Bosons with three-body repulsion on the two-sublattice bcc lattice at filling 1

Each site of the infinite two-sublattice bcc lattice (A sites at the corners of cubes and B sites at their centres) holds any number of bosons, n = b†b. An A site (1/2 of all) has 8 neighbours, and a B site has 8 neighbours.
H = −Σ_⟨ij⟩ K_ij + Σ u_i, with K_ij = b_i†b_j + h.c. and u = −2n(n − 1) + (8/3)n(n − 1)(n − 2), to which B sites add 3n.
Bound e, the lowest energy per site at mean density ⟨n⟩ = 1.

Bounds are rounded outwards (lower ones down, upper ones up), and the tail's coefficients down. Gaps come from the printed numbers.

Anderson's bound writes H as a sum of overlapping cluster Hamiltonians h, each at least its lowest level. A chemical potential handles the density: replacing u by v = u + 7n shifts e by 7. Each h conserves N = Σ n, so small N can be diagonalized (levels at or near the minimum are rounded down, to certified floors). For the tail of large N, h is bounded by a sum of one-site floors, since ±K_ij ≤ n_i + n_j.
A bond, from A to B, has h = −K₁₂ + (1/8)v₁ + (1/8)v₂. On |0, 2⟩, |1, 1⟩, |2, 0⟩ it is [2, −√2, 0; −√2, 17/8, −√2; 0, −√2, 5/4]. For N = 0…4 the lowest levels are 0, 0.045, −0.1847, −0.137, 0.254. For whole n the floor is (1/3)n³ − 1.25n² + (19/24)n ≥ n − 2.875 on A and (1/3)n³ − 1.25n² + (7/6)n ≥ n − 2 on B, so h ≥ N − 4.875, which is at least 0.125 from N = 5 on. So e ≥ −7 + 4 × (−0.1847) ≥ −7.739.

For the star of bonds around a B site, let h be u + 6.38n at the centre, plus the mean of u + 6.38n − 8K over its 8 neighbours. For N = 0…14 the lowest levels are 0, −0.051, −0.205, −0.402, −0.621, −0.841, −1.05, −1.235, −1.385, −1.494, −1.5525, −1.5528, −1.487, −1.344, −1.115, and none is below −0.783 from there to N = 26. For whole n the floor is (8/3)n³ − 10n² + 8.7133n ≥ 4n − 9.2401 on the centre and (1/3)n³ − 1.25n² + 0.71416n ≥ 4n − 12.108 on each of 8 tips, so h ≥ 4N − 106.11, which is at least 1.89 from N = 27 on. The stars add up to H with u replaced by u + 6.38n, so e ≥ −6.38 + 1/2 × (−1.5528) ≥ −7.157.

Trial states bound e from above. The best Gutzwiller product of one-site states that was found has probabilities P(0), P(1), … ≈ 0.261, 0.383, 0.296, 0.058, 0.002, <0.001, … with |⟨b⟩| = 1.04 on A, and 0.409, 0.372, 0.188, 0.030, 0.001, <0.001, … with |⟨b⟩| = 0.91 on B. From its unrounded amplitudes, on-site energy 0.543 and hopping −7.555 give e ≤ −7.012. Products of clusters of 2 sites, holding 1/8 of the bonds, give −7.014. Those of 4 sites, holding 1/4 of the bonds, give −7.018.

In the table, a cluster's bonds first have equal weights within a class, each with its share of its ends. Then each u, n and bond gets its own weight. The chemical potential is optimized for every entry. Sectors up to the listed N are certified one by one, on symmetric states, which hold the lowest level by Perron–Frobenius. Gaps from the reweighted bounds to −7.018 are relative to T = 7.56, the size of the hopping energy in the cluster product.
clusters | sites | N ≤ | states in the largest sector | e ≥ (equal) | e ≥ (reweighted) | gap | seconds
bonds | 2 | 24 | 25 | −7.739 | −7.739 | 9.5% | 0.07
4-rings | 4, 4, 4 | 10 | 91 | −7.355 | −7.355 | 4.5% | 0.2
stars | 9, 9 | 27 | 8859 | −7.164 | −7.157 | 1.8% | 19

Once averaged over the lattice's symmetries, a state has the same ⟨n⟩, ⟨u⟩ and ⟨K⟩ throughout each class, and reweighting exploits that. The optimum of the equally weighted stars has these uncertified averages:
part | averages | its best share of the class's u or K
α: 1 A site of degree 8 | ⟨n⟩ = 1.17, ⟨u⟩ = −0.93 | <0.01
β: 8 B sites of degree 1 | ⟨n⟩ = 0.85, ⟨u⟩ = 1.93 | <0.01
8 bonds α–β | ⟨K⟩ = 1.94 | <0.01
γ: 1 B site of degree 8 | ⟨n⟩ = 0.83, ⟨u⟩ = 1.88 | 1.00
δ: 8 A sites of degree 1 | ⟨n⟩ = 1.15, ⟨u⟩ = −0.95 | 1.00
8 bonds γ–δ | ⟨K⟩ = 1.88 | 1.00
After reweighting, and leaving out any cluster whose bonds get almost no weight, ⟨u⟩ = −0.94 on A sites, ⟨u⟩ = 1.93 on B sites and ⟨K⟩ = 1.91 on bonds. Leaving the weights of n, of u or of the bonds unoptimized gives −7.163, −7.163 or −7.163. With all weights free, also making equivalent sites agree on every P(n) up to n = 4 adds nothing visible. Thus −7.157 ≤ e ≤ −7.018.

With the hopping scaled by s, using reweighted 4-rings:
s | e ≥ | Gutzwiller e ≤ | its largest |⟨b⟩|
1/4 | −2.341 | −1.999 | 0.49
1/2 | −3.651 | −3.365 | 1.05
3/4 | −5.449 | −5.145 | 1.05
5/4 | −9.297 | −8.915 | 1.04
3/2 | −11.258 | −10.840 | 1.03
2 | −15.206 | −14.726 | 1.03
As e is concave in s, the true hopping energy at s = 1 is at least (−15.206 + 7.018)/1 = −8.188 and at most (−7.018 + 3.651)/0.5 = −6.734.